Free energy of a mixed-spin Heisenberg cluster on a 2×3 patch of the triangular lattice

Quantum spins a, c, d, f of size 2 and b, e of size 1/2 have H = ΣJ S·S′ = a·b + a·e + b·c + b·f + d·e + e·f + 2 (a·d + b·e + c·f). With ħ and Boltzmann's constant 1, bound F = −T ln Z at T = 8.

Bounds are rounded outwards (lower ones down, upper ones up), and the gaps between them come from the printed numbers.

There are 5⁴ × 2² = 2500 states. With X = S(S + 1) = 6 and 3/4, the means mₙ of Hⁿ over them are m₁ = 0, m₂ = ΣJ²XX′/3 = (6×(3/4)×6 + 2×4×6² + 4×(3/4)²)/3 = 423/4 and, with four triangles, abe, ade, bcf and bef, m₃ = (2/3)ΣΠ(JX) − ΣJ³XX′/6 = (2/3)(2×27/4 + 2×54) − (1215/2)/6 = −81/4. Exact integer traces give the next ones as 2166477/80, −33159/2, 3005232231/320, −3763900707/320.

Adding angular momenta, b·(a + c + f) ≥ −7/2, 2 a·d ≥ −12, e·(a + d + f) ≥ −7/2, 2 b·e ≥ −3/2 and 2 c·f ≥ −12, so H ≥ −65/2. Parallel spins give the ceiling 45/2.

Z/2500 is the mean over the spectrum of φ(x) = exp(−(1/8)x), whose derivatives alternate in sign. A Gauss, Radau or Lobatto rule replaces the spectrum by a few weighted nodes with the same first K moments. It fixes none, one or both of those two ends as nodes, and the others are the roots of an orthogonal polynomial. By Hermite's remainder it overestimates Z if it has a node at −65/2, and otherwise underestimates it.
K = 2: Radau gives (423/4648) φ(−65/2) + 0.9090 φ(423/130) ≈ 5.2893 + 0.6052, so F ≥ −76.785.
   Radau gives (225/272) φ(−47/10) + (47/272) φ(45/2) ≈ 1.489 + 0.010, so F ≤ −65.830.
K = 3: Lobatto gives 0.04035 φ(−65/2) + 0.8395 φ(−461/278) + 0.1201 φ(45/2) ≈ 2.345 + 1.033 + 0.007, so F ≥ −72.348.
   Gauss, from the roots of 188x² + 36x − 19881, gives 0.49534 φ(−10.380) + 0.5047 φ(10.19) ≈ 1.8130 + 0.1412, so F ≤ −67.952.
K = 4: Radau, from the roots of x² − 4.9815x − 88.918, gives 0.014906 φ(−65/2) + 0.5935 φ(−7.262) + 0.3916 φ(12.24) ≈ 0.866 + 1.471 + 0.085, so F ≥ −69.670.
   Radau, from the roots of 126840x² + 1083890x − 8433203, gives 0.32720 φ(−13.478) + 0.6107 φ(4.933) + 0.06212 φ(45/2) ≈ 1.7640 + 0.3296 + 0.0037, so F ≤ −68.517.
K = 5: Lobatto, from the roots of x² + 3.804x − 74.35, gives 0.006874 φ(−65/2) + 0.42040 φ(−10.732) + 0.5234 φ(6.928) + 0.04928 φ(45/2) ≈ 0.3995 + 1.6079 + 0.2202 + 0.0030, so F ≥ −69.011.
   Gauss, from the roots of x³ + 0.58213x² − 255.97x − 41.310, gives 0.20088 φ(−16.213) + 0.58688 φ(−0.16134) + 0.2122 φ(15.79) ≈ 1.5244 + 0.5988 + 0.0295, so F ≤ −68.726.
K = 6: Radau, from the roots of x³ − 5.1417x² − 227.46x + 467.64, gives 0.0030203 φ(−65/2) + 0.276929 φ(−13.7986) + 0.55412 φ(2.001) + 0.16593 φ(16.94) ≈ 0.1755 + 1.5540 + 0.4315 + 0.0200, so F ≥ −68.831.
   Radau, from the roots of x³ + 11.1883x² − 165.340x − 746.481, gives 0.132478 φ(−18.0557) + 0.5007 φ(−3.856) + 0.33370 φ(10.723) + 0.03308 φ(45/2) ≈ 1.2657 + 0.8108 + 0.0873 + 0.0020, so F ≤ −68.774.

Twenty traces took 4 s. Gaps are relative to −T ln 2500 − F, which is 6.20 at the last row's midpoint.
K | F ≥ | F ≤ | gap
6 | −68.831 | −68.774 | 0.92%
7 | −68.797 | −68.786 | 0.18%
8 | −68.7901 | −68.7883 | 0.029%
9 | −68.78896 | −68.78870 | 0.0042%
10 | −68.788806 | −68.788770 | 0.00058%
11 | −68.7887839 | −68.7887794 | 7.3×10⁻⁵%
For the lower bound at K = 6, the bond-by-bond floor −69/2 gives −68.838, and the floor −26.51 from a certified diagonalization gives −68.812.

The susceptibility has χT = tr M²e^(−H/T)/Z, with M = ΣSᶻ. The same rules bound that trace, on the spectrum weighted by M², and it is divided by the opposite bound on Z. The mean of M² over all states is ΣX/3 = 17/2, that of M²H is (2/9)ΣJXX′ = 153/4, and higher powers of H give 7541/8, 815589/80, 8137597/32, 1177881517/320. With K = 12:
T | F ≥ | F ≤ | χT ≥ | χT ≤
32 | −252.017 | −252.016 | 7.334 | 7.335
16 | −128.439 | −128.438 | 6.262 | 6.263
8 | −68.789 | −68.788 | 4.519 | 4.520
4 | −41.958 | −41.957 | 2.548 | 2.550
2 | −31.38 | −31.20 | 1.12 | 1.42